20 + 10 + 4 unequal charges on the sphere S² with the Riesz repulsion 1/r²

34 classical particles lie on the unit sphere in ℝ³: 20 of kind A with charge q = 1, 10 of kind B with charge q = 3 and 4 of kind C with charge q = 6. A pair at chord distance r has the energy qq′ times 1/r². Enclose the lowest total energy E₀.

Bounds are rounded outwards (lower ones down, upper ones up). Unless stated otherwise, gaps come from the printed bounds, and shares of the gap are rounded so that they add up.

With t = x·y = 1 − r²/2, two unit charges have f(t) = 1/(2 − 2t). The zonal polynomials of S² are P₁ = t, P₂ = (3t² − 1)/2, P₃ = (5t³ − 3t)/2, P₄ = (35t⁴ − 30t² + 3)/8, … By the addition theorem, Σ_ij z_i z_j P_k(t_ij) ≥ 0 for any weights z.

First take z = q. Then any h = Σ c_k P_k ≤ f with c₁, c₂, … ≥ 0 gives E₀ ≥ [5476c₀ − 254h(1)]/2, as Σq = 74 and Σq² = 254. That is the Delsarte–Yudin problem for M = 2738/127 ≈ 21.559 equal particles. If their low multipoles vanished, a particle's partners would have Σ t^j = M⟨t^j⟩ − 1, with the uniform average ⟨t^j⟩, that is −1, 6.1864, −1, 3.3118, −1, 2.0799, … The best h of degree m touches f at the nodes t of their Gauss or Radau rule, with weights w, and proves 127 Σ w f. The table skips some m, and uses the unrounded t and w.
m | t (w) | f(t) | lower bound
1 | −0.049 (20.56) | 0.4768 | 1244
2 | −1 (5.1), 0.265 (15.46) | 0.2500, 0.6804 | 1497
3 | −0.603 (10.12), 0.490 (10.44) | 0.3118, 0.9794 | 1699
4 | −1 (2.22), −0.341 (10.29), 0.587 (8.05) | 0.2500, 0.3729, 1.210 | 1794
5 | −0.797 (5.41), −0.092 (8.81), 0.650 (6.34) | 0.2783, 0.4578, 1.429 | 1853
7 | −0.921 (2.28), −0.548 (5.67), 0.070 (7.16), 0.679 (5.45) | 0.2603, 0.3230, 0.5377, 1.560 | 1876

A single h touches f at the same t for all pairs, whatever their charges. Instead give pairs of the kinds a and b their own h_ab = c_ab + Σ G_k[a, b] P_k ≤ f. If the matrices G_k are positive semidefinite, each multipole term T_k = ½ Σ_ij q_i q_j G_k[a_i, a_j] P_k(t_ij) is nonnegative, and E is a constant plus Σ_pairs qq′(f − h_ab) + Σ T_k. A certificate of degree 3, checked in interval arithmetic, is
h_AA = 0.749 + 1.084 P₁ + 0.79 P₂ + 0.503 P₃
h_AB = 0.7489 + 1.013 P₁ + 0.706 P₂ + 0.397 P₃
h_AC = 0.7393 + 0.928 P₁ + 0.603 P₂ + 0.294 P₃
h_BB = 0.7422 + 0.948 P₁ + 0.631 P₂ + 0.316 P₃
h_BC = 0.7276 + 0.868 P₁ + 0.539 P₂ + 0.233 P₃
h_CC = 0.7082 + 0.795 P₁ + 0.461 P₂ + 0.173 P₃
The G_k pass an exact positivity test, with determinants 1.4×10⁻⁷, 2.9×10⁻⁸, 1.1×10⁻⁶. The constant is qq′c_ab for each pair, less ½q² Σ_k G_k[a, a] for each particle:
E₀ ≥ 190 × 0.749 + 600 × 0.7489 + 480 × 0.7393 + 405 × 0.7422 + 720 × 0.7276 + 216 × 0.7082 − 10 × 2.377 − 45 × 1.895 − 72 × 1.429 = 1712.0152.

Semidefinite programs give the best certificates. The middle columns are the dual optimum's nearest shell with at least 0.05 partners, as t (partners), and are uncertified.
degree | A around A | A around B | A around C | B around B | B around C | C around C | lower bound | seconds
1 | 0.018 (19) | −0.01 (20) | −0.051 (20) | −0.038 (9) | −0.08 (10) | −0.124 (3) | 1246 | 0.09
2 | 0.355 (15.23) | 0.318 (14.86) | 0.262 (14.31) | 0.278 (7.22) | 0.219 (7.01) | 0.156 (2.73) | 1502 | 0.1
3 | 0.598 (11.02) | 0.552 (9.23) | 0.484 (9.85) | 0.503 (4.87) | 0.429 (5.24) | 0.347 (1.61) | 1712.7 | 0.2
6 | 0.825 (6) | 0.766 (3.42) | 0.668 (5.72) | 0.695 (2.92) | 0.581 (3.54) | 0.433 (0.85) | 1932.9 | 0.3
10 | 0.877 (1.82) | 0.805 (3.53) | 0.734 (7.07) | 0.704 (2.81) | 0.593 (1.67) | 0.116 (2.33) | 1973.02 | 0.5
16 | 0.873 (1.62) | 0.809 (3.36) | 0.739 (7.42) | 0.72 (2.78) | 0.617 (0.67) | 0.197 (2.22) | 1976.08 | 1.0
24 | 0.873 (1.62) | 0.809 (3.33) | 0.739 (7.46) | 0.72 (2.82) | 0.616 (0.63) | 0.198 (2.32) | 1976.13 | 2.5

The best of 800 numerical descents (point group C1) has its nearest pairs in these ranges (up to four in a row).
pairs | t (partners) | energy of all such pairs
A around A | 0.9 to 0.84 (2.1), 0.74 to 0.71 (0.3), 0.6 to 0.08 (7.5), −0.02 to −1 (9.1) | 181.751
A around B | 0.85 to 0.71 (3.2), 0.55 to −0.58 (12.2), −0.65 to −0.98 (4.6) | 489.456
A around C | 0.75 to 0.72 (6), 0.46 to 0.3 (3.25), 0.19 to 0.05 (1.5), −0.02 to −0.94 (9.25) | 436.123
B around B | 0.75 to 0.69 (2.2), 0.61 (0.2), 0.43 to 0.39 (1), 0.31 to 0.27 (0.4) | 334.863
B around C | 0.64 to 0.62 (1.75), 0.36 to 0.25 (2.25), 0.08 (0.25), −0.03 to −0.1 (1) | 438.273
C around C | 0.16 to 0.15 (1.5), −0.39 to −0.4 (1), −0.94 (0.5) | 99.255
So 1976.13 ≤ E₀ ≤ 1979.73. Relative to the upper bound, the gap is 5.2% with a single h of degree 7, and with matrices 37% at degree 1, 24% at 2, 13% at 3, 2.4% at 6, 0.34% at 10, 0.18% at 16 and 0.18% at 24.

From unrounded values, the last gap comes from f − h on AB pairs (16%), T₃ (9%), f − h on AA pairs (8%), f − h on BB pairs (7%) and other terms, each no larger (60% in all). In the degree-24 certificate, the top eigenvectors of G₁, G₂, …, times the charges, weight a C 4.38, 3.67, 2.91, 2.13, 1.37, 0.63, −0.06, −0.67 times as much as an A, against the charge ratio 6.